A Lovász matrix for seven Pauli strings on five qubits

Each site has a spin ½ with Pauli matrices X, Y, Z, and a string is a product of these. Enclose the lowest eigenvalue E₀ of
  H = X₅ + 2Z₁Z₂ + 3X₁X₅ + 3Y₂Z₅ − X₁X₂X₅ − 3Z₁Y₃Z₄ − 2Z₂X₃Y₄

Bounds are rounded outwards (lower ones down, upper ones up). Percentages come from the rounded numbers as printed.

These terms anticommute:
  X₅ with Y₂Z₅
  Z₁Z₂ with X₁X₅, Y₂Z₅
  X₁X₅ with Y₂Z₅, Z₁Y₃Z₄
  Y₂Z₅ with Z₂X₃Y₄
  X₁X₂X₅ with Z₁Y₃Z₄, Z₂X₃Y₄
On any set of mutually anticommuting strings P, Σ⟨P⟩² ≤ 1, because the operator Σ⟨P⟩P has the mean Σ⟨P⟩² and squares to that same number. These inequalities can be added with weights. The weighted sets
  6 × {X₁X₅, Z₁Y₃Z₄}
  2 × {X₁X₂X₅, Z₁Y₃Z₄}
  2 × {X₁X₂X₅, Z₂X₃Y₄}
  7 × {Z₁Z₂, X₁X₅, Y₂Z₅}
  3 × {X₅, Y₂Z₅}
  3 × {Y₂Z₅, Z₂X₃Y₄}
add up to 3⟨X₅⟩² + 7⟨Z₁Z₂⟩² + 13⟨X₁X₅⟩² + 13⟨Y₂Z₅⟩² + 4⟨X₁X₂X₅⟩² + 8⟨Z₁Y₃Z₄⟩² + 5⟨Z₂X₃Y₄⟩² ≤ 23. By Cauchy–Schwarz, with each squared coupling divided by its coefficient in that sum,
  ⟨H⟩² ≤ 23·(1/3 + 4/7 + 9/13 + 9/13 + 1/4 + 9/8 + 4/5) = 1121273/10920,
so E₀ ≥ −10.1332.

The strings Y₂Z₅, Z₂X₃Y₄, X₁X₂X₅, Z₁Y₃Z₄, X₁X₅ form an odd cycle in which only neighbours anticommute, so such sets need not be optimal. Write H = Σ hₖPₖ, in the order of H's terms. For a real symmetric N ⪰ 0, the operator Σ NₖₗPₖPₗ is a sum of squares, and the entries of anticommuting pairs drop out of it. With Nₖₗ = −hₖhₗ for commuting pairs, take N =
  [8, −2, −3, 2, 1, 3, 2]
  [−2, 10, 4, 4, 2, 6, 4]
  [−3, 4, 7, 0, 3, −3, 6]
  [2, 4, 0, 6, 3, 9, −2]
  [1, 2, 3, 3, 4, 2, 2]
  [3, 6, −3, 9, 2, 16, −6]
  [2, 4, 6, −2, 2, −6, 13]
It is positive semidefinite, since
  xᵀNx = (1/6)(2x₁ + 4x₂ + 6x₄ + 3x₅ + 9x₆ − 2x₇)² + (1/10)(6x₃ + 5x₅ − 5x₆ + 6x₇)² + (2/33)(−5x₁ + 11x₂ + 6x₃ + 8x₇)² + (1/704)(64x₁ − 13x₃ + 56x₇)² + (1/640)(21x₃ + 16x₇)² + (37/128)x₃².
All cross terms cancel in H² + Σ NₖₗPₖPₗ = 37 + 64. So H² ≤ 101 and E₀ ≥ −√101 ≥ −10.0499.

For an upper bound, take these blocks side by side (unnormalized, with Z = 1 on ↑):
  2|↑↑↑⟩ − 2|↑↑↓⟩ − |↑↓↑⟩ + |↑↓↓⟩ + 7|↓↑↑⟩ − 7|↓↑↓⟩ + (−1 − 2i)|↓↓↑⟩ − 2i|↓↓↓⟩ on sites 1, 2 and 5, with ⟨Z₁⟩ = −97/117, ⟨Z₂⟩ = 95/117, ⟨X₅⟩ = −100/117, ⟨X₁X₅⟩ = −58/117, ⟨Z₁Z₂⟩ = −83/117, ⟨Y₂Z₅⟩ = −56/117, ⟨X₁X₂X₅⟩ = 32/117
  |↑↑⟩ + |↑↓⟩ − i|↓↑⟩ + i|↓↓⟩ on sites 3 and 4, with ⟨X₃Y₄⟩ = 1, ⟨Y₃Z₄⟩ = −1
A term's mean is the product of its parts' means in the blocks. This gives ⟨H⟩ = −100/117 + 2·(−83/117) + 3·(−58/117) + 3·(−56/117) − 32/117 − 3·(−97/117)·(−1) − 2·(95/117) = −1121/117 ≤ −9.5811.

Hence −10.0499 ≤ E₀ ≤ −9.5811, a gap of 4.9% of the trial energy's depth below the spectrum's mean (at 0). Numerically (uncertified) E₀ ≈ −9.6823, so the lower bound has 78% of the slack.